Rydberg blockade on a king's graph with vacancies (24 atoms), at detuning Δ = 6

24 atoms sit on a square grid of spacing 1 (dots are empty):
  1  2  3  4  .  5
  6  7  8  9 10 11
 12 13  . 14 15  .
 16 17 18 19 20 21
 22  .  . 23  . 24
A radius of 1.6 blockades 57 pairs. No such pair may be doubly excited. In units of half the Rabi frequency, H = −Σ σˣᵢ − Δk on the allowed configurations, where k counts excited atoms and Δ = 6. Bound the lowest energy E₀.

Bounds, including those on Hψ/ψ, ⟨k⟩ and the cliques' levels, are rounded outwards (lower ones down, upper ones up). Widths come from the printed bounds.

Keeping the blockade only inside the cliques {1,2,6,7}, {3,4,8,9}, {5,10,11}, {12,13,16,17}, {14,15,19,20}, {18,23}, {21,24}, {22} enlarges the space, which can only lower the energy. Each clique is then a superatom whose drive grows as √size, with lowest level −(6 + √(36 + 4×4))/2 > −6.606, −(6 + √(36 + 4×3))/2 > −6.465, −(6 + √(36 + 4×2))/2 > −6.317 and −(6 + √(36 + 4×1))/2 > −6.163, so E₀ ≥ −4×6.606 − 6.465 − 2×6.317 − 6.163 = −51.686.

Off-diagonal elements are ≤ 0, so E₀ ≥ min Hψ/ψ for any ψ > 0 (Barta). The N(k) configurations with k excitations leave at most F(k) atoms free to be excited. Take ψ = 2.1ᵏ. Then Hψ/ψ (last column) is lowest for an excited set that leaves the most free:
k | N | such a set | its free atoms | F | −k/2.1 − 6k − 2.1F ≥
0 | 1 | {} | {1…24} | 24 | −50.4
1 | 24 | {5} | {1,2,3,4,6,7,8,9,12…24} | 21 | −50.58
2 | 219 | {5,22} | {1,2,3,4,6,7,8,9,12,13,14,15,18,19,20,21,23,24} | 18 | −50.76
3 | 977 | {1,12,22} | {3,4,5,8,9,10,11,14,15,18,19,20,21,23,24} | 15 | −50.93
4 | 2293 | {1,5,12,22} | {3,4,8,9,14,15,18,19,20,21,23,24} | 12 | −51.11
5 | 2823 | {1,5,12,22,24} | {3,4,8,9,14,15,18,19,23} | 9 | −51.29
6 | 1696 | {1,5,12,22,23,24} | {3,4,8,9,14,15} | 6 | −51.46
7 | 412 | {1,5,12,15,18,22,24} | {3,4,8} | 3 | −51.64
8 | 35 | {1,3,5,12,14,21,22,23} | {} | 0 | −51.81
So this ψ gives E₀ ≥ −51.81. From above, ψ = 8.5ᵏ weights the rows by N×72.25ᵏ, mostly k = 7 (13.9%) and k = 8 (85.3%). The unrounded weights give ⟨k⟩ ≥ 7.8446, so E₀ ≤ −(6 + 2/8.5)⟨k⟩ ≤ −48.91.

Now let ψ be any function of k. Barta gives E₀ ≥ −51.72 if every ratio r(k) = ψ(k+1)/ψ(k) has F(k)r(k) ≤ 51.72 − 6k − k/r(k−1). Rounding each down:
  r(0) = 51.72/24 → 2.155
  r(1) = (51.72 − 6 − 1/2.155)/21 → 2.155
  r(2) = (51.72 − 12 − 2/2.155)/18 → 2.155
  r(3) = (51.72 − 18 − 3/2.155)/15 → 2.155
  r(4) = (51.72 − 24 − 4/2.155)/12 → 2.155
  r(5) = (51.72 − 30 − 5/2.155)/9 → 2.155
  r(6) = (51.72 − 36 − 6/2.155)/6 → 2.155
  r(7) = (51.72 − 42 − 7/2.155)/3 → 2.157
and finally 51.72 − 48 − 8/2.157 ≈ 0.011 ≥ 0. This is a tridiagonal eigenproblem with squared off-diagonals (k+1)F(k) = 24, 42, 54, 60, 60, 54, 42, 24. Rayleigh's upper bound replaces F(k) by its mean (k+1)N(k+1)/N(k), giving 24, 2²×219/24 ≈ 36.5, 3²×977/219 ≈ 40.2, 4²×2293/977 ≈ 37.6, 5²×2823/2293 ≈ 30.8, 6²×1696/2823 ≈ 21.6, 7²×412/1696 ≈ 11.9, 8²×35/412 ≈ 5.44.

Barta's and Rayleigh's bounds, each optimized separately, with parameters counted after symmetry and widths relative to the 2.0116 that driving provably gains below −48:
  ψ(k), from the two tridiagonal eigenvalues (8 parameters): [−51.7129, −48.9210], 139%
  a factor per excited atom (24 parameters, 0.5 s): [−50.6220, −49.9771], 32%
  × a function of k (31 parameters, 0.4 s): [−50.5489, −49.9771], 28%
  × a factor per free atom (51 parameters, 4 s): [−50.0902, −50.0081], 4.1%
  eigenvector (all 8480 configurations): [−50.0117, −50.0116]

Eigenvectors also give E₀ ≥ −48.0921 at Δ = 5.75 and −51.9371 at 6.25. By concavity in Δ, the ground state's ⟨k⟩ lies between 4(50.0116 − 48.0921) = 7.678 and 4(51.9371 − 50.0116) = 7.702. So a measurement finds one of the 35 maximum independent sets with probability ≥ ⟨k⟩ − 7 ≥ 0.678 (numerically 0.73).